Three-index conditions on a few orbitals: H₂SiAl, (7e, 8o)

The model geometry is planar C2v, with these bond lengths in Å: Al–Si 2.52; each Si–H 1.51. Angle: H1–Si–H2 106°. H is the Coulomb Hamiltonian of 7 electrons in the 8 natural orbitals of a ²B₁ CASSCF/cc-pVDZ solution, with 11 inner orbitals (7 a₁, 2 b₁, 2 b₂) kept full. This finite model is defined by its integrals in double precision, and its lower bounds say nothing about the continuum.

Orbitals (C2v labels; main atomic weights):
1 (a₁): σ(Si–H); H 1s 49%, Si 3p 29%
2 (b₂): σ(Si–H); H 1s 57%, Si 3p 42%
3 (a₁): on Al; Al 3s 78%, Al 3p 19%
4 (b₁): π(Al–Si); Si 3p 85%, Al 3p 14%
5 (b₂): Al 3p
6 (b₁): Al 3pπ
7 (a₁): σ*(Si–H); H 1s 46%, Si 3s 30%
8 (b₂): σ*(Si–H); Si 3p 55%, H 1s 41%

The determinant Φ with occupations |22210000⟩ and unpaired spins up lies at −531.9456 hartree. E is H's lowest doublet eigenvalue, in millihartree (mEh) from there, and −E will be called the correlation energy. On which orbitals must T1 and T2′ be imposed to mend the DQG lower bound?

Energy bounds are rounded outwards (lower ones down, upper ones up). The gaps and percentages that follow come from the printed numbers.

⟨H⟩ is linear in the one- and two-electron density matrices (the moments), so its minimum under conditions that every state obeys is a lower bound, here certified in interval arithmetic. The minimizing moments are called the optimum. With annihilators a, occupations n = a†a and their total N, ⟨B†B⟩ ≥ 0 for any linear combination B of monomials aa (D), a†a† (Q) or a†a (G). For aaa (T1) or a†aa (T2), the three-electron terms cancel in ⟨B†B + BB†⟩ ≥ 0. T2′ is ⟨B†B + CC†⟩ ≥ 0, where C is of type a†aa and B adds single annihilators to it. With S_z = S = 1/2, the sum rules are ⟨X(N↑ − 4)⟩ = ⟨X(N↓ − 3)⟩ = ⟨XS₊⟩ = 0 for X = 1 or a†a.

Full CI (580 ²B₁ functions) gives a state Ψ with the leading weights |22210000⟩ 0.915, |22012000⟩ 0.033, |22010200⟩ 0.024, |11210011⟩ 0.0089, |20210020⟩ 0.0040, |20210002⟩ 0.0032 and occupations 1.980, 1.973, 1.877, 1.002, 0.067, 0.053, 0.027, 0.020. Ψ proves E ≤ −59.8110 and is numerically exact, so a lower bound's gap to that is its own slack. DQG gives E ≥ −62.28 in 0.8 s, a gap of 2.469 mEh, or 4.1% of the correlation energy.

Restricted to k orbitals, T1 and T2′ are matrices with one row for each operator, or C(2k,3) + 2k C(2k,2) + 2k rows. The DQG optimum, with (uncertified) occupations 1.976, 1.973, 1.873, 1.000, 0.071, 0.057, 0.028, 0.022, violates them by over 10⁻⁵ on 6 of the 28 pairs, 46 of the 56 triples and 70 of the 70 quadruples of orbitals. An eigenvalue is the least value of a condition's mean square over B with coefficients of norm 1. Each line below adds the conditions on one of the most violated sets to DQG, or on all sets of a size at once, as separate matrices.
orbitals | rows | lowest eigenvalue | E ≥ | DQG gap closed
{4,6} | 32 | −0.0025 | −62.19 | 3.6%
{5,8} | 32 | −0.00059 | −62.28 | 0%
{3,4,6} | 116 | −0.0045 | −62.08 | 8.1%
{3,5,7} | 116 | −0.0036 | −62.26 | 0.8%
{3,7,8} | 116 | −0.0032 | −62.24 | 1.6%
{3,4,5,6} | 288 | −0.0064 | −61.93 | 14%
{1,3,5,6} | 288 | −0.0057 | −62.08 | 8.1%
{1,3,5,7} | 288 | −0.0051 | −62.24 | 1.6%
{2,3,5,6} | 288 | −0.0051 | −62.13 | 6.1%
all pairs | 896 | – | −62.18 | 4.1%
all triples | 6496 | – | −61.716 | 23%

Now grow the best of those quadruples, 3 [on Al], 4 [π(Al–Si)], 5 [Al 3p] and 6 [Al 3pπ], by adding each time the orbital that exposes the lowest eigenvalue. The DQG optimum violates T1 on the set. Take B₁ = a₆↑a₅↓a₅↑ and B₂ = a₆↑a₃↓a₃↑ (braces are anticommutators).
rounded mean of | Ψ | DQG
{B₁†, B₁} = n₅↑n₅↓n₆↑ + (1−n₅↑)(1−n₅↓)(1−n₆↑) = 1 − n₅↑ − n₅↓ − n₆↑ + n₅↑n₅↓ + n₅↑n₆↑ + n₅↓n₆↑ | 0.938 | 0.935
{B₂†, B₂} = n₃↑n₃↓n₆↑ + (1−n₃↑)(1−n₃↓)(1−n₆↑) | 0.034 | 0.030
{B₁†, B₂} = [n₆↑ + (1−n₆↑)]a†₅↑a†₅↓a₃↓a₃↑ = a†₅↑a†₅↓a₃↓a₃↑ | −0.177 | −0.177
In the last column the cross term's size exceeds the Cauchy–Schwarz limit √(0.935×0.030) = 0.167. For B = B₁ + 5B₂, ⟨B†B + BB†⟩ = 0.935 + 25×0.030 − 10×0.177 = −0.085, against 0.018 in Ψ.
The DQG optimum violates T2′ on the set. Take B₁ = a†₄↓a₆↑a₄↑ and B₂ = a†₆↓a₆↑a₄↑.
rounded mean of | Ψ | DQG
{B₁†, B₁} = n₄↑(1−n₄↓)n₆↑ + (1−n₄↑)n₄↓(1−n₆↑) = n₄↓ − n₄↑n₄↓ + n₄↑n₆↑ − n₄↓n₆↑ | 0.0266 | 0.0219
{B₂†, B₂} = n₄↑n₆↑(1−n₆↓) + (1−n₄↑)(1−n₆↑)n₆↓ | 0.0027 | 0.0003
{B₁†, B₂} = −[n₄↑n₆↑ − (1−n₄↑)(1−n₆↑)]a†₆↓a₄↓ = (1 − n₄↑ − n₆↑)a†₆↓a₄↓ | −0.0084 | −0.0081
In the last column the cross term's size exceeds the Cauchy–Schwarz limit √(0.0219×0.0003) = 0.0026. For B = B₁ + 2B₂, ⟨B†B + BB†⟩ = 0.0219 + 4×0.0003 − 4×0.0081 = −0.0093, against 0.0038 in Ψ. With 288 rows on {3,4,5,6} (1.1 s), E ≥ −61.93: 14% of the DQG gap is closed.

Adding orbital 1, 2, 7 or 8 would expose an eigenvalue of −0.0088, −0.0030, −0.0058 or −0.0022, so 1 [σ(Si–H)] is next. The previous optimum violates T1 on the enlarged set. Take B₁ = a₃↓a₃↑a₁↓ and B₂ = a₆↓a₆↑a₁↓.
rounded mean of | Ψ | optimum
{B₁†, B₁} = n₁↓n₃↑n₃↓ + (1−n₁↓)(1−n₃↑)(1−n₃↓) = 1 − n₁↓ − n₃↑ − n₃↓ + n₁↓n₃↑ + n₁↓n₃↓ + n₃↑n₃↓ | 0.9288 | 0.9368
{B₂†, B₂} = n₁↓n₆↑n₆↓ + (1−n₁↓)(1−n₆↑)(1−n₆↓) | 0.0353 | 0.0238
{B₁†, B₂} = [n₁↓ + (1−n₁↓)]a†₃↑a†₃↓a₆↓a₆↑ = a†₃↑a†₃↓a₆↓a₆↑ | −0.1535 | −0.1522
In the last column the cross term's size exceeds the Cauchy–Schwarz limit √(0.9368×0.0238) = 0.1493. For B = B₁ + 6B₂, ⟨B†B + BB†⟩ = 0.9368 + 36×0.0238 − 12×0.1522 = −0.0328, against 0.3576 in Ψ.
The previous optimum violates T2′ on the enlarged set. Take B₁ = a†₁↓a₄↑a₃↑ and B₂ = a†₃↓a₄↑a₃↑.
rounded mean of | Ψ | optimum
{B₁†, B₁} = (1−n₁↓)n₃↑n₄↑ + n₁↓(1−n₃↑)(1−n₄↑) = n₁↓ − n₁↓n₃↑ − n₁↓n₄↑ + n₃↑n₄↑ | 0.0092 | 0.0026
{B₂†, B₂} = n₃↑(1−n₃↓)n₄↑ + (1−n₃↑)n₃↓(1−n₄↑) | 0.0002 | 0.0013
{B₁†, B₂} = −[n₃↑n₄↑ − (1−n₃↑)(1−n₄↑)]a†₃↓a₁↓ = (1 − n₃↑ − n₄↑)a†₃↓a₁↓ | −0.0010 | −0.0033
In the last column the cross term's size exceeds the Cauchy–Schwarz limit √(0.0026×0.0013) = 0.0018. For B = B₁ + B₂, ⟨B†B + BB†⟩ = 0.0026 + 0.0013 − 2×0.0033 = −0.0027, against 0.0074 in Ψ. With 580 rows on {1,3,4,5,6} (0.9 s), E ≥ −61.718: 23% of the DQG gap is closed.

Adding orbital 2, 7 or 8 would expose an eigenvalue of −0.0097, −0.0063 or −0.0019, so 2 [σ(Si–H)] is next. The previous optimum violates T1 on the enlarged set. Take B₁ = a₄↑a₃↑a₂↑, B₂ = a₆↑a₂↑a₁↑ and B₃ = a₆↑a₅↑a₃↑.
rounded mean of | Ψ | optimum
{B₁†, B₁} = n₂↑n₃↑n₄↑ + (1−n₂↑)(1−n₃↑)(1−n₄↑) = 1 − n₂↑ − n₃↑ − n₄↑ + n₂↑n₃↑ + n₂↑n₄↑ + n₃↑n₄↑ | 0.9245 | 0.9319
{B₂†, B₂} = n₁↑n₂↑n₆↑ + (1−n₁↑)(1−n₂↑)(1−n₆↑) | 0.0275 | 0.0226
{B₃†, B₃} = n₃↑n₅↑n₆↑ + (1−n₃↑)(1−n₅↑)(1−n₆↑) | 0.0002 | 0.0006
{B₁†, B₂} = −[n₂↑ + (1−n₂↑)]a†₃↑a†₄↑a₆↑a₁↑ = −a†₃↑a†₄↑a₆↑a₁↑ | 0.0000 | 0.0003
{B₁†, B₃} = −[n₃↑ + (1−n₃↑)]a†₂↑a†₄↑a₆↑a₅↑ = −a†₂↑a†₄↑a₆↑a₅↑ | 0.0026 | 0.0235
{B₂†, B₃} = [n₆↑ + (1−n₆↑)]a†₁↑a†₂↑a₅↑a₃↑ = a†₁↑a†₂↑a₅↑a₃↑ | 0.0000 | −0.0035
For B = B₁ − 4B₂ − 25B₃, the last column gives ⟨B†B + BB†⟩ = 0.9319 + 16×0.0226 + 625×0.0006 − 8×0.0003 − 50×0.0235 − 200×0.0035 = −0.2089, against 1.3595 in Ψ.
The previous optimum violates T2′ on the enlarged set. Take B₁ = a†₆↑a₃↑a₂↑ and B₂ = a†₃↓a₆↓a₂↑.
rounded mean of | Ψ | optimum
{B₁†, B₁} = n₂↑n₃↑(1−n₆↑) + (1−n₂↑)(1−n₃↑)n₆↑ = n₆↑ + n₂↑n₃↑ − n₂↑n₆↑ − n₃↑n₆↑ | 0.9263 | 0.9373
{B₂†, B₂} = n₂↑(1−n₃↓)n₆↓ + (1−n₂↑)n₃↓(1−n₆↓) | 0.0371 | 0.0226
{B₁†, B₂} = [n₂↑ + (1−n₂↑)]a†₃↑a†₃↓a₆↓a₆↑ = a†₃↑a†₃↓a₆↓a₆↑ | −0.1535 | −0.1525
In the last column the cross term's size exceeds the Cauchy–Schwarz limit √(0.9373×0.0226) = 0.1455. For B = B₁ + 6B₂, ⟨B†B + BB†⟩ = 0.9373 + 36×0.0226 − 12×0.1525 = −0.0791, against 0.4199 in Ψ. With 1,024 rows on {1,2,3,4,5,6} (1.4 s), E ≥ −61.509: 31% of the DQG gap is closed.

Adding orbital 7 or 8 would expose an eigenvalue of −0.0050 or −0.0028, so 7 [σ*(Si–H)] is next. With 1,652 rows on {1,2,3,4,5,6,7} (4.0 s), E ≥ −60.794: 60% of the DQG gap is closed.

Orbital 8 [σ*(Si–H)] comes last. With 2,496 rows on {1,2,3,4,5,6,7,8} (9.9 s), E ≥ −59.8284: 99.3% of the DQG gap is closed, and 0.0174 mEh (0.029% of the correlation energy) is left.

Leaving one orbital out loses part of the full gain, from DQG to T1 and T2′ on all orbitals:
orbital | occupation in Ψ | E ≥ | share of the full gain lost
1 [σ(Si–H)] | 1.980 | −61.037 | 49%
2 [σ(Si–H)] | 1.973 | −60.626 | 33%
3 [on Al] | 1.877 | −60.696 | 35%
4 [π(Al–Si)] | 1.002 | −60.409 | 24%
5 [Al 3p] | 0.067 | −60.415 | 24%
6 [Al 3pπ] | 0.053 | −60.435 | 25%
7 [σ*(Si–H)] | 0.027 | −61.146 | 54%
8 [σ*(Si–H)] | 0.020 | −60.794 | 39%

So 7 of the 8 orbitals, with 66% of the rows, bring 61% of what all 8 gain.